A nuclear rotor with a frozen quasiparticle at spin 41/2: bounds from sums of squares

A rigid core with rotational constants a_k = 3, 1, 6 carries a fixed angular momentum j = (0, 0, 13/2). Its energy is Σ a_k (S_k − j_k)², less the constant 253.5. On the 42 states of S = 41/2, with [S_x, S_y] = iS_z,
H = 3 S_x² + S_y² + 6 S_z² − 78 S_z.
Bound the lowest eigenvalue E.

Bounds are rounded outwards (lower ones down, upper ones up). Gaps and percentages come from the printed numbers, unless stated otherwise.

A coherent state along the unit vector n has ⟨S_x²⟩ = 410 n_x² + 10.25, so ⟨H⟩ = 1230 n_x² + 410 n_y² + 2460 n_z² − 1599 n_z + 102.5. At n = (0, √0.8479, 0.39), E ≤ 200.70. At the unrounded minimum the curvatures of ⟨H⟩/S are 80.00 and 169.6, so harmonic fluctuations would lower its 200.695 by (√169.6 − √80.00)²/4, to 196.536 (uncertified). With m the projection on the unrounded best n, the states m = 39/2 and 37/2 lie 125 and 245 above m = 41/2, and |⟨41/2|H|37/2⟩| ≈ 32.1. Mixing m ≥ 37/2 gives E ≤ 196.533, m ≥ 33/2 gives E ≤ 196.304 and m ≥ 25/2 gives E ≤ 196.283.

Berezin–Lieb. H is an integral over coherent-state projectors, which resolve the identity, of a function found by S_x → 21.5 n_x and S_x² → 21.5·22 n_x² − 10.75. So E is at least that function's minimum on the sphere. The function is 1419 n_x² + 473 n_y² + 2838 n_z² − 1677 n_z − 107.5. Adding −473 (n² − 1) and completing squares, E ≥ −107.5 + 473 − 838.5²/2365 ≥ 68.21.

Real squares. Adding −1 times the Casimir S_x² + S_y² + S_z² = 440.75 gives H − 440.75 = 2 S_x² + 5 S_z² − 78 S_z. Completing each square, E ≥ 440.75 − 39²/5 ≥ 136.55. Equality would need the sharp values S_x = 0 and S_z = 7.8, against ΔS_x ΔS_y ≥ |⟨S_z⟩|/2 = 3.9. Complex squares A†A, with A linear in the spin, could also use the commutators, but here the best of them give only 136.63.

Diagonalization gives E ≤ 196.28287, which is about 4.41 below the best coherent state's 200.695. Gaps are shares of that 4.41. The harmonic estimate is too high by 5.7%. The best sums of squares of polynomials of degree d in the spin give these bounds, beside the (uncertified) moments of their dual solutions. Each row has its own certificate, which isn't printed.
d | operators | E ≥ | gap | ⟨S_x²⟩ | ⟨S_y²⟩ | ⟨S_z²⟩ | ⟨S_z⟩ | time
1 | 4 | 136.63005 | 1353% | 0.04 | 379.91 | 60.80 | 7.80 | 20 ms
2 | 9 | 196.16663 | 2.6% | 15.31 | 356.82 | 68.62 | 7.93 | 70 ms
3 | 16 | 196.28254 | 0.0075% | 15.09 | 356.86 | 68.80 | 7.93 | 0.2 s
exact | – | 196.28286 | – | 15.09 | 356.86 | 68.80 | 7.93 | –

For other spins, with the linear terms multiplied by S/20.5, the energy, that scale and each method's gap are below. The row S = 41/2 uses the figures above, and the others unrounded ones.
S | E ≤ | scale | Berezin–Lieb | real squares | d = 1 | d = 2
5 | 26.26 | 1.13 | 2995% | 1266% | 1260% | 14%
10 | 66.64 | 2.17 | 2960% | 1334% | 1331% | 5.7%
41/2 | 196.29 | 4.41 | 2904% | 1354% | 1353% | 2.6%
41 | 624.89 | 8.79 | 2871% | 1362% | 1361% | 1.3%
82 | 2178.40 | 17.5 | 2855% | 1365% | 1365% | 0.64%